Choosing moments to bound the energy of the anion of borole in the Hubbard model

The neutral parent is C₄H₅B, with the SMILES B1C=CC=C1. Its five heavy atoms, numbered in that order, have one π orbital each, and the five bonds are 1–2–3–4–5 and 1–5. The Hamiltonian is H = −t Σ hᵢⱼ + Σ εᵢnᵢ + U Σ nᵢ↑nᵢ↓, where hᵢⱼ = Σσ (c†ᵢσ cⱼσ + h.c.) hops along a bond. Here t = 1 and U = 6, so energies are in units of t. The site energy εᵢ is 4 on boron 1, and 0 elsewhere.

E₀ is the lowest energy of this finite lattice model with five π electrons. Which of nine families of constraints raise a lower bound on it most?

Bounds are rounded outwards (lower ones down, upper ones up). Unless stated otherwise, gaps and percentages come from the printed numbers.

The Hückel levels are −1.726, −0.618, 0.259, 1.618 and 4.467, so five free electrons leave an open shell, with one in the orbital at 0.259, at a total of −4.43. With the interaction, the best determinant found gives E₀ ≤ 2.339140, and a numerical eigenvector of spin 1/2 over 100 determinants gives E₀ ≤ 1.716391. Their difference, 0.622749, serves as the correlation energy.

A ground state chosen with total Sᶻ = ½ makes the matrix ⟨A†B⟩ positive semidefinite for A, B in any list of operators, and has ⟨A†(Σnᵢ − 5)⟩ = ⟨A†(Sᶻ − ½)⟩ = 0, so the least ⟨H⟩ under these conditions is a lower bound. The first list has 1, cᵢσ, nᵢ, nᵢ↑nᵢ↓, cᵢ↑cᵢ↓, the spins Sᵢ and their adjoints. Operators that lead to an impossible sector are set to annihilate the state. Averaging over the symmetry (2↔5, 3↔4) leaves 81 unknown moments, and the bound is −1.854103. No state has the optimal moments found. They make atom 1 empty, single and double with probabilities p₀ = 0.000, p₁ = 1.000 and p₂ = 0.000, for which Cauchy–Schwarz limits √(⟨h₁₂⟩² + ⟨h₁₅⟩²) to √(8p₁)(√p₀ + √p₂) = 0.00, yet they have √(1.171² + 1.171²) = 1.66.

At atom 1 the equations of motion are
  [c₁↑, H] = 4c₁↑ − c₂↑ − c₅↑ + 6n₁↓c₁↑,
  [n₁↓c₁↑, H] = 10n₁↓c₁↑ − (n₁↓c₂↑ − S⁻₁c₂↓ + c†₂↓c₁↑c₁↓) − (n₁↓c₅↑ − S⁻₁c₅↓ + c†₅↓c₁↑c₁↓).
They suggest some of these nine candidates, each taken together with adjoints, spin-rotated images and i ↔ j:
- Hubbard operators: nᵢ↓cᵢ↑ on the 5 atoms
- bond hops: c†ᵢσ cⱼσ′ on the 5 bonds
- spin-dressed electrons: Sᶻᵢcⱼ↑ + S⁻ᵢcⱼ↓ on the 5 bonds
- charge-dressed electrons: nᵢcⱼ↑ on the 5 bonds
- spin-3/2 operators: S⁺ᵢcⱼ↓ on the 5 bonds
- electron triples: cᵢ↑cᵢ↓cⱼ↑ on the 5 bonds
- distant spin dressings: Sᶻᵢcₖ↑ + S⁻ᵢcₖ↓ on the 5 pairs i, k two bonds apart
- distant pairs: cᵢσ cₖσ′ on the 5 pairs i, k two bonds apart
- three-site density matrices: ρ ⪰ 0 on the 5 connected triples

Each round tries every candidate left. The table gives the share of the remaining gap that it closes, and the best is kept. A row ends when its family is kept. We stop after six rounds. Figures for sets whose bounds aren't printed use unrounded values.

candidate | round 1 | round 2 | round 3 | round 4 | round 5 | round 6
Hubbard operators | 83% | 43%
bond hops | 80% | 16% | 13% | 4% | 4% | 6%
spin-dressed electrons | 0% | 38% | 33%
charge-dressed electrons | 58% | 2% | 2% | 6% | 13% | 12%
spin-3/2 operators | 0% | 6% | 7% | 11% | 21%
electron triples | 0% | 4% | 5% | 0.1% | 0.3% | 0%
distant spin dressings | 0% | 13% | 21% | 39%
distant pairs | 10% | 24% | 19% | 6% | 0% | 0%
three-site density matrices | 88%

round | added | moments | largest block | seconds for the kept set | E₀ ≥ | gap/correlation energy
1 | three-site density matrices | 539 | 9 | 1.3 | 1.305286 | 66%
2 | Hubbard operators | 539 | 9 | 1.4 | 1.480737 | 38%
3 | spin-dressed electrons | 581 | 11 | 2.1 | 1.559680 | 25%
4 | distant spin dressings | 703 | 16 | 2.5 | 1.620382 | 15%
5 | spin-3/2 operators | 803 | 21 | 4.1 | 1.641011 | 12%
6 | charge-dressed electrons | 948 | 26 | 6.5 | 1.649833 | 11%

The spin-dressed electrons work together with the three-site density matrices: they raise the bound by under 0.001 in round 1, but by 0.156 in round 2. Once the three-site density matrices are in, the gain from Hubbard operators falls from 2.956 to 0.175451. Leaving one family out of the final set multiplies its gap by 1.36 (three-site density matrices), 2.9 (Hubbard operators), 2.2 (spin-dressed electrons), 1.95 (distant spin dressings), 1.26 (spin-3/2 operators) and 1.13 (charge-dressed electrons).

Here are some uncertified moments of the optima found, beside the symmetry-averaged trial state's.

moment | round 1 | round 2 | round 6 | trial state
⟨n₁⟩ | 0.745 | 0.764 | 0.753 | 0.739
⟨n₂⟩ | 1.097 | 1.092 | 1.093 | 1.096
⟨n₃⟩ | 1.031 | 1.026 | 1.030 | 1.035
⟨n₁↑n₁↓⟩ | 0.017 | 0.017 | 0.014 | 0.013
⟨n₂↑n₂↓⟩ | 0.139 | 0.134 | 0.134 | 0.142
⟨n₃↑n₃↓⟩ | 0.086 | 0.076 | 0.078 | 0.081
⟨h₁₂⟩ | 0.967 | 0.925 | 0.859 | 0.803
⟨h₂₃⟩ | 0.843 | 0.805 | 0.812 | 1.002
⟨h₃₄⟩ | 0.862 | 0.733 | 0.653 | 0.388
⟨S₁·S₂⟩ | −0.308 | −0.310 | −0.256 | −0.203
⟨S₂·S₃⟩ | −0.323 | −0.337 | −0.343 | −0.473
⟨S₃·S₄⟩ | −0.353 | −0.293 | −0.229 | −0.009

The mean occupations per one-electron orbital, each rounded on its own, are:

level | round 1 | round 2 | round 6 | trial state
−1.726 | 1.795 | 1.726 | 1.682 | 1.654
−0.618 | 1.329 | 1.332 | 1.384 | 1.558
0.259 | 1.231 | 1.184 | 1.126 | 0.965
1.618 | 0.274 | 0.360 | 0.394 | 0.404
4.467 | 0.370 | 0.398 | 0.414 | 0.419

With the multipliers checked in interval arithmetic, the families kept give 1.649833 ≤ E₀ ≤ 1.716391.